The minimal polynomial of four Pauli strings on four qubits

Each site has a spin ½ with Pauli matrices X, Y, Z, and a string is a product of these. Without writing a matrix, find the lowest eigenvalue E₀ of
  (a) H = −X₃ + Z₁X₃ − X₃Z₄ − Z₂Y₃Z₄
  (b) H = 2X₃ + 2Z₁X₃ − 2X₃Z₄ + Z₂Y₃Z₄
  (c) H = −3X₃ + 3Z₁X₃ + 3X₃Z₄ − 2Z₂Y₃Z₄

(a) In H², only commuting pairs leave cross terms:
  2(−X₃)(Z₁X₃) = −2Z₁
  2(−X₃)(−X₃Z₄) = 2Z₄
  2(Z₁X₃)(−X₃Z₄) = −2Z₁Z₄
Multiplying on,
  H² = 4 − 2Z₁ + 2Z₄ − 2Z₁Z₄
  H³ = −8X₃ + 8Z₁X₃ − 8X₃Z₄ − 4Z₂Y₃Z₄ + 6Z₁X₃Z₄ + 2Z₁Z₂Y₃Z₄ − 2Z₂Y₃ + 2Z₁Z₂Y₃
  H⁴ = 28 − 24Z₁ + 24Z₄ − 24Z₁Z₄

Try H⁴ = a + bH + cH² + dH³. Four of the coefficients require
  Z₁: −2c = −24
  Z₁X₃Z₄: 6d = 0
  constant: a + 4c = 28
  X₃: −b − 8d = 0
The only solution is a = −20, b = 0, c = 12, d = 0, and it fits every string. No lower degree works, so the eigenvalues are exactly the roots of x⁴ − 12x² + 20 = (x² − 10)(x² − 2). The factor x² − 10 first vanishes at −√10 ≈ −3.16 and x² − 2 first vanishes at −√2 ≈ −1.41. The lowest root is −√10 ≈ −3.1623.

Dividing out that root leaves q(x) = x³ − √10 x² − 2x + 2√10, with q(E₀) = −16√10, and the projector on the lowest level is
  q(H)/q(E₀) = (1/8)[1 + (3√10/10)X₃ − (3√10/10)Z₁X₃ + (3√10/10)X₃Z₄ + (√10/10)Z₂Y₃Z₄ − Z₁ + Z₄ − Z₁Z₄ − (3√10/10)Z₁X₃Z₄ − (√10/10)Z₁Z₂Y₃Z₄ + (√10/10)Z₂Y₃ − (√10/10)Z₁Z₂Y₃].
Its trace is 16·(1/8) = 2, the number of ground states, and each coefficient in the bracket is that string's mean over them. As a check, ⟨H⟩ = −3√10/10 − 3√10/10 − 3√10/10 − √10/10 = −√10.

(b) The cross terms are
  2(2X₃)(2Z₁X₃) = 8Z₁
  2(2X₃)(−2X₃Z₄) = −8Z₄
  2(2Z₁X₃)(−2X₃Z₄) = −8Z₁Z₄
Multiplying on,
  H² = 13 + 8Z₁ − 8Z₄ − 8Z₁Z₄
  H³ = 58X₃ + 58Z₁X₃ − 58X₃Z₄ + 13Z₂Y₃Z₄ − 48Z₁X₃Z₄ + 8Z₁Z₂Y₃Z₄ − 8Z₂Y₃ − 8Z₁Z₂Y₃
  H⁴ = 361 + 336Z₁ − 336Z₄ − 336Z₁Z₄

Try H⁴ = a + bH + cH² + dH³. Four of the coefficients require
  Z₁: 8c = 336
  Z₁X₃Z₄: −48d = 0
  constant: a + 13c = 361
  X₃: 2b + 58d = 0
The only solution is a = −185, b = 0, c = 42, d = 0, which fits every string and gives x⁴ − 42x² + 185 = (x² − 37)(x² − 5). The factor x² − 37 first vanishes at −√37 ≈ −6.08 and x² − 5 first vanishes at −√5 ≈ −2.24. The lowest root is −√37 ≈ −6.0828.

Now q(x) = x³ − √37 x² − 5x + 5√37, with q(E₀) = −64√37, and
  q(H)/q(E₀) = (1/8)[1 − (6√37/37)X₃ − (6√37/37)Z₁X₃ + (6√37/37)X₃Z₄ − (√37/37)Z₂Y₃Z₄ + Z₁ − Z₄ − Z₁Z₄ + (6√37/37)Z₁X₃Z₄ − (√37/37)Z₁Z₂Y₃Z₄ + (√37/37)Z₂Y₃ + (√37/37)Z₁Z₂Y₃].
Its trace is 16·(1/8) = 2. As a check, ⟨H⟩ = 2·(−6√37/37) + 2·(−6√37/37) − 2·(6√37/37) − √37/37 = −√37.

(c) The cross terms are
  2(−3X₃)(3Z₁X₃) = −18Z₁
  2(−3X₃)(3X₃Z₄) = −18Z₄
  2(3Z₁X₃)(3X₃Z₄) = 18Z₁Z₄
Multiplying on,
  H² = 31 − 18Z₁ − 18Z₄ + 18Z₁Z₄
  H³ = −201X₃ + 201Z₁X₃ + 201X₃Z₄ − 62Z₂Y₃Z₄ − 162Z₁X₃Z₄ + 36Z₁Z₂Y₃Z₄ + 36Z₂Y₃ − 36Z₁Z₂Y₃
  H⁴ = 1933 − 1764Z₁ − 1764Z₄ + 1764Z₁Z₄

Try H⁴ = a + bH + cH² + dH³. Four of the coefficients require
  Z₁: −18c = −1764
  Z₁X₃Z₄: −162d = 0
  constant: a + 31c = 1933
  X₃: −3b − 201d = 0
The only solution is a = −1105, b = 0, c = 98, d = 0, which fits every string and gives x⁴ − 98x² + 1105 = (x² − 85)(x² − 13). The factor x² − 85 first vanishes at −√85 ≈ −9.22 and x² − 13 first vanishes at −√13 ≈ −3.61. The lowest root is −√85 ≈ −9.2195.

Now q(x) = x³ − √85 x² − 13x + 13√85, with q(E₀) = −144√85, and
  q(H)/q(E₀) = (1/8)[1 + (9√85/85)X₃ − (9√85/85)Z₁X₃ − (9√85/85)X₃Z₄ + (2√85/85)Z₂Y₃Z₄ − Z₁ − Z₄ + Z₁Z₄ + (9√85/85)Z₁X₃Z₄ − (2√85/85)Z₁Z₂Y₃Z₄ − (2√85/85)Z₂Y₃ + (2√85/85)Z₁Z₂Y₃].
Its trace is 16·(1/8) = 2. As a check, ⟨H⟩ = −3·(9√85/85) + 3·(−9√85/85) + 3·(−9√85/85) − 2·(2√85/85) = −√85.